Randomly frozen atoms in a harmonic square lattice: the zero-point energy

Atoms of mass 1 on an infinite square lattice move in two dimensions. A spring along the unit vector d costs ½K(d·(x_i − x_j))², with K = 2 to first neighbours (2 springs per atom) and K = 1 to second neighbours (2 springs per atom). Independently, with probability 3/4, each atom is frozen in place.
Bound the quantum ground-state energy per atom, e, with ħ = 1.

Bounds and ranges, including those in percent, are rounded outwards (lower ends down, upper ends up). Gaps and other percentages come from the printed bounds.

Let ξ = 1 or 0 be the factor on an atom's inverse mass, so that ξ_k = ⟨ξᵏ⟩ = 1/4 for every k ≥ 1. With D the force-constant matrix in mass-weighted coordinates, e = ½ tr √D per atom. This is 2.33720 to 2.33745 if every ξ = 1, and 0 if every ξ = 0. It is jointly concave in the ξ's and, as a trace norm, jointly convex in their square roots. By Jensen's inequality, the uniform crystal with ξ = 1/4 gives e ≤ 1.169, and that with ξ = 1/16 = ⟨√ξ⟩² gives e ≥ 0.584. The latter is also the energy of two pure domains, up to rounding.

At most μ₀ = 1/2 mode per atom can have ω > 0. The moments μ_k = tr Dᵏ per atom are sums over closed walks on the atoms. Staying has the matrix weight Σ K ddᵀ/m, and stepping along a spring −K ddᵀ/m. Using one atom j times brings a factor ξ_j:
μ₁ = 12ξ₁ = 3
μ₂ = 72ξ₂ + 20ξ₁² = 77/4
μ₃ = 432ξ₃ + 360ξ₁ξ₂ = 261/2
μ₄ = 2592ξ₄ + 2880ξ₁ξ₃ + 1508ξ₂² + 264ξ₁²ξ₂ + 48ξ₁⁴ = 14825/16
μ₅ = 15552ξ₅ + 21600ξ₁ξ₄ + 23640ξ₂ξ₃ + 3960ξ₁²ξ₃ + 3960ξ₁ξ₂² + 1440ξ₁³ξ₂ − 40ξ₁⁵ = 876139/128

Now 2e sums ω over the modes, and μ_k sums ω²ᵏ. By Hölder's inequality, e ≤ ½√(μ₀μ₁) ≤ 0.6124 and e ≥ ½√(μ₁³/μ₂) ≥ 0.5921. Polynomials that are nonnegative for ω ≥ 0 and have no odd power beyond ω, summed over the modes, do better:
(ω − 2)²(ω − 3)²(ω² + 10ω + 31) = ω⁶ − 32ω⁴ + 583ω² − 1500ω + 1116 ≥ 0, so 3000e ≤ 1116μ₀ + 583μ₁ − 32μ₂ + μ₃, or e ≤ 0.6072.
ω(ω − 2)²(ω − 3)²(31ω³ + 310ω² + 1111ω + 1500) = 31ω⁸ − 842ω⁶ + 8623ω⁴ − 50004ω² + 54000ω ≥ 0, so 108000e ≥ 50004μ₁ − 8623μ₂ + 842μ₃ − 31μ₄, or e ≥ 0.6034.

Such polynomials with n double roots need the moments up to μ_2n, and the best roots are Gauss nodes. The moments are exact, from an expansion in the fluctuations of ξ with the listed number of terms.
n | μ_2n/μ_(2n−1) | terms | e ≥ | e ≤ | gap/upper bound | seconds from n − 1 to n
2 | 7.10 | 966 | 0.60534 | 0.60694 | 0.26% | 0.003
3 | 7.64 | 7798 | 0.606569 | 0.606705 | 0.022% | 0.01
4 | 8.07 | 58412 | 0.606672 | 0.606693 | 0.0035% | 0.1
5 | 8.39 | 411184 | 0.606688 | 0.606691 | 0.00049% | 0.7
In all, 0.606688 ≤ e ≤ 0.606691.

The random mixture lies 3.82% to 3.84% above two pure domains. At other probabilities, with n = 5:
probability | μ₁ | μ₂ | e ≥ | e ≤ | excess over domains
0.1 | 10.8 | 81 | 2.11609 | 2.11873 | 0.5% to 0.8%
0.25 | 9 | 65.25 | 1.77966 | 1.78037 | 1.51% to 1.57%
0.5 | 6 | 41 | 1.200919 | 1.200981 | 2.75% to 2.78%
0.9 | 1.2 | 7.4 | 0.244059 | 0.244060 | 4.41% to 4.43%